Band bottom of a hexagonal array of antidots with space group P321

A particle in the infinite continuum has H = −∇²/(4π²) + V. The cell is spanned by two unit vectors 120° apart and a perpendicular one of length 1.6. With centres in fractional coordinates, V = 2.5 in balls of radius 0.12 centred at (0, 0.4, 0), (0.4, 0, 0) and (0.6, 0.6, 0); V = 5 in balls of radius 0.18 centred at (1/3, 2/3, 1/4) and (2/3, 1/3, 3/4); and V = 0 elsewhere. Bound its least energy E₀.

Bounds are rounded outwards (lower ones down, upper ones up), and each term in a sum's upper bound is rounded up. Percentage widths come from the printed numbers.

The balls fill f = 3×(4π/3)×0.12³/(1.6×√3/2) ≈ 0.01567 and 2×(4π/3)×0.18³/(1.6×√3/2) ≈ 0.03526 of the cell. So ⟨V⟩ ≈ 0.21548, its variance is σ² ≈ 0.9330, and 0 ≤ E₀ ≤ 0.216. Wave vectors are listed in the reciprocal basis, so exp(2πi G·r) is periodic for integers G = (h, j, l), and |G|² = (4/3)[h² + hj + j² + (75/256)l²]. The ground state is periodic, and every wave but the constant has kinetic energy t = |G|² ≥ 0.390625. Temple's bound is ⟨V⟩ − σ²/(0.390625 − ⟨V⟩) ≥ −5.12, no better than min V. Capping all those t at 0.390625 lowers H to 0.390625 + V minus 0.390625 times the projector on the constant. So E is a lower bound if 0.390625 + V − E is positive, with harmonic mean at least 0.390625. At E = 0.018 that mean is 1/(0.01567/2.872625 + 0.03526/5.372625 + 0.94907/0.372625) ≈ 0.3908.

The Fourier coefficients are V(G) = Σ V f F S, where F = 3(sin x − x cos x)/x³ at x = 2π|G| × radius, and S is the mean of exp(−2πi G·r) over the centres. Let w sum |V(G)|² over a set of equivalent G, so that by Parseval the w total σ². Off the constant, H ≥ t, so by the Schur complement any E below 0.390625 with Σ w/(t − E) ≤ ⟨V⟩ − E is a lower bound. Try E = −0.102, with F and w calculated from unrounded values:

G | count | t | x | F | S | w | w/(t + 0.102) ≤
(0, 0, 1) | 2 | 25/64 | 0.47, 0.71 | 0.978, 0.951 | 1, 0 | 0.00294 | 0.0060
(1, 0, 0) | 6 | 4/3 | 0.87, 1.31 | 0.926, 0.840 | −0.206, −0.5 | 0.0398 | 0.0278
(0, 0, 2) | 2 | 1.5625 | 0.94, 1.41 | 0.914, 0.814 | 1, −1 | 0.0232 | 0.0140
(1, 0, 1) | 6 | 331/192 | 0.99, 1.48 | 0.905, 0.796 | −0.206, −0.866 | 0.09964 | 0.0546
(0, 1, 1) | 6 | 331/192 | 0.99, 1.48 | 0.905, 0.796 | −0.206, 0.866 | 0.07832 | 0.0429
(1, 0, 2) | 6 | 139/48 | 1.28, 1.92 | 0.845, 0.675 | −0.206, 0.5 | 0.0167 | 0.0056
(0, 1, 2) | 6 | 139/48 | 1.28, 1.92 | 0.845, 0.675 | −0.206, 0.5 | 0.0167 | 0.0056
(0, 0, 3) | 2 | 225/64 | 1.41, 2.12 | 0.814, 0.617 | 1, 0 | 0.00203 | 0.0006

The remaining 0.6537, or 70% of σ², has t ≥ 4 and adds at most 0.1594. The total, 0.3165, is under ⟨V⟩ − E ≥ 0.3174, so E₀ ≥ −0.102, which is worse than 0.018, and even than min V.

Now keep all waves below t = Λ, and write [g] for a function's matrix in them. Schur's bound subtracts ([V²] − [V]²)/(Λ − E) from [V]. Capping the kinetic energy at Λ replaces [V] by [1/(Λ + V − E)]⁻¹ − Λ + E, since a positive g is at least [1/g]⁻¹. Either way, E is a lower bound if t plus that matrix has no eigenvalue below E.

waves | Λ | Ritz (upper) | Schur | capped | width/(⟨V⟩ − E₀) | time
1 | 0.391 | 0.22 | −0.67 | 0.01 | 188% | 3 ms
23 | 2.90 | 0.125 | −0.026 | 0.076 | 44% | 6 ms
43 | 4.39 | 0.119 | 0.059 | 0.087 | 29% | 8 ms
135 | 8.85 | 0.1061 | 0.0943 | 0.0970 | 8.1% | 49 ms
391 | 52/3 | 0.1047 | 0.0997 | 0.1005 | 3.8% | 0.6 s
989 | 31.1 | 0.1036 | 0.1018 | 0.1019 | 1.5% | 9.0 s

So 0.1019 ≤ E₀ ≤ 0.1036. The table's percentages take ⟨V⟩ − E₀ as 0.11188. From 135 waves on, the width falls about as Λ^−1.3. The Ritz state has kinetic energy 0.052, and 0.71% and 0.68% of its weight in the two sets of balls, which fill 1.6% and 3.5%.

Second-order perturbation theory has Σw/t ≈ 0.0075 + 0.0299 + 0.0148 + 0.0578 + 0.0454 + 0.0058 + 0.0058 + 0.0006, plus at most 0.1635. Its energy, in [−0.116, 0.048], is provably too low.

At other strengths:

V scaled by | ⟨V⟩ | capped, one wave | E₀ from 391 waves
−1 | −0.215 | −4.625 | [−1.508, −1.423]
0.25 | 0.054 | 0.014 | [0.0416, 0.0423]
1 | 0.215 | 0.018 | [0.1005, 0.1047]
4 | 0.862 | 0.019 | [0.158, 0.176]